Lattice gas on the Shastry–Sutherland lattice, with a hard core, V₆ and V₇

The infinite Shastry–Sutherland lattice has sites (1,−2), (−2,−1), (2,1), (−1,2), repeated with periods (6,0) and (0,6), with metric R² = x² + y². Each site has an occupation n = 0 or 1, and H = Σ V nᵢnⱼ, counting each pair once, with couplings labelled by symmetry class. No two particles may form a pair of class 1, 2, 3 or 4.

class | R² | example | pairs per site
1 | 8 | (4,−1) to (2,1) | 1/2
2 | 10 | (2,1) to (−1,2) | 2
3 | 20 | (−2,−1) to (2,1) | 1
4 | 32 | (1,−2) to (5,2) | 1/2
6 | 36 | (−4,1) to (2,1) | 2
7 | 58 | (−5,−2) to (2,1) | 2

Bound the least energy per site E₀ at each density θ from 0 to close packing, for (V₆, V₇) = (5, −2), (3, 1) and (1, 1).

With spatial averages θ = ⟨n⟩ and P = ⟨nᵢnⱼ⟩, the energy per site is E = 2V₆P₆ + 2V₇P₇. An inequality that holds in every state of a small cluster can be averaged over all the cluster's symmetry images. That makes it a linear constraint on these moments in any configuration, periodic or not. Below, a, b, c, … are the values on a cluster's sites, in order, and brackets give the classes of their pairs. Coexisting domains of two structures attain the chord between their points (θ, E). Kanamori's method proves a chord to be E₀ by writing E minus the chord as a sum of nonnegative terms.

For (5, −2), E = 10P₆ − 4P₇. A search of periodic cells suggests these structures, with moments (θ, P₆, P₇):
I: the empty lattice; (0, 0, 0); E = 0
II: particles only where 4x + 3y ≡ 1, 17, 20, 28 mod 30 (20-site cell); (1/5, 0, 1/10); E = −2/5
III: particles only where y ≡ 4, 11 mod 12 (8-site cell); (1/4, 1/8, 1/8); E = 3/4

On the triangle a (1,−2), b (5,2), c (−2,5) [ab excluded; ac, bc in class 7], the integer N = a+b−c has ⟨N⟩ = θ and ⟨N²⟩ = 3θ − 4P₇, so N(N−1) ≥ 0 gives L₁ = θ − 2P₇ ≥ 0.
Chord I–II is exact, as E + 2θ = 2L₁ + 10P₆ ≥ 0.
On the 5-site cluster a (1,−2), b (2,1), c (−1,2), d (5,2), e (1,4) [ab, ac, ad, bc, bd, be, ce, de excluded; ae, cd in 6], N = a+b+c+d+e has ⟨N⟩ = 5θ and ⟨N²⟩ = 5θ + 4P₆, so (N−1)(N−2) ≥ 0 gives L₂ = 1 − 5θ + 2P₆ ≥ 0.
Chord II–III is exact, as E − (23θ − 5) = 2L₁ + 5L₂ ≥ 0.
On the square a (1,−2), b (−2,−1), c (2,1), d (−1,2) [all pairs excluded], only one particle fits, so L₃ = 1 − 4θ ≥ 0.
Also 1/4 − θ = (1/4)L₃, so III is close-packed.

So at chemical potential μ the ground state has θ = 1/5 for −2 < μ < 23. A linear program at fixed θ also bounds E₀, starting from the range that the one-site moment leaves each term alone (Fréchet's inequalities). The table gives its bound at the θ of II and III as larger clusters are admitted, and the worst gap there, relative to |E| = 3/4 of III.

θ | 1/5 | 1/4 | gap
each term alone (Fréchet) | −4/5 | −1 | 233%
plus L on ≤ 3 sites | −2/5 | −1/2 | 167%
plus L on ≤ 4 sites | −2/5 | −1/2 | 167%
plus L on ≤ 5 sites | −2/5 | 3/4 | 0

For (3, 1), E = 6P₆ + 2P₇. The candidates are:
I: θ = 0, E = 0
IV: particles only where 3x + 2y ≡ 2, 10, 11 mod 30 (20-site cell); (3/20, 0, 0); E = 0
II: θ = 1/5, E = 1/5
III: θ = 1/4, E = 1

Chord I–IV is exact, as E = 6P₆ + 2P₇ ≥ 0.
On a (2,−5), b (1,−2), c (−2,−1), d (4,−1), e (2,1), f (8,1), g (−1,2), k (5,2), l (1,4), m (4,5), add these lines, whose means follow the arrows:
  −(c + g + l + m) − 2(a + f) − 3(b + d + e + k) → −20θ
  2(ae + cd + dm + ef) + bl + gk → 10P₆
  2(ag + ak + bf + fl) + bm + ck → 10P₇
  dg + dl − (cl + gm) → 0, in a further class 5, with R² = 34
  af − cm → 0, in a further class 9, with R² = 72
Over 43 allowed states the least sum is −3, so L₄ = 3 − 20θ + 10P₆ + 10P₇ ≥ 0.
Chord IV–II is exact, as E − (4θ − 3/5) = (1/5)L₄ + 4P₆ ≥ 0.
On a (1,−2), b (2,1), c (−1,2), d (5,2), e (1,4), f (−2,5) [ab, ac, ad, bc, bd, be, bf, ce, cf, de, ef excluded; ae, cd in 6; af, df in 7], N = a+b+c+d+e+f has ⟨N⟩ = 6θ and ⟨N²⟩ = 6θ + 4P₆ + 4P₇, so (N−1)(N−2) ≥ 0 gives L₅ = 1 − 6θ + 2P₆ + 2P₇ ≥ 0.
Chord II–III is exact, as E − (16θ − 3) = 2L₂ + L₅ ≥ 0.
So θ = 3/20 for 0 < μ < 4 and θ = 1/5 for 4 < μ < 16. At θ = 1/4 the linear program's bound, with Fréchet's inequalities always kept, drops from 1 to 9/10 without L₅. No other single L matters there.

For (1, 1), E = 2P₆ + 2P₇. The candidates are:
I: θ = 0, E = 0
IV: θ = 3/20, E = 0
II: θ = 1/5, E = 1/5
V: particles only where x + y ≡ 1 mod 3 (4-site cell); (1/4, 1/4, 0); E = 1/2

Chord I–IV is exact, as E = 2P₆ + 2P₇ ≥ 0.
Chord IV–II is exact, as E − (4θ − 3/5) = (1/5)L₄ ≥ 0.
Chord II–V is exact, as E − (6θ − 1) = L₅ ≥ 0.
So θ = 3/20 for 0 < μ < 4 and θ = 1/5 for 4 < μ < 6. At θ = 1/4 the linear program's bound drops from 1/2 to 2/5 without L₅. No other single L matters there.

The searches whose results were kept took 0.07 s, with candidate clusters and inequalities already listed.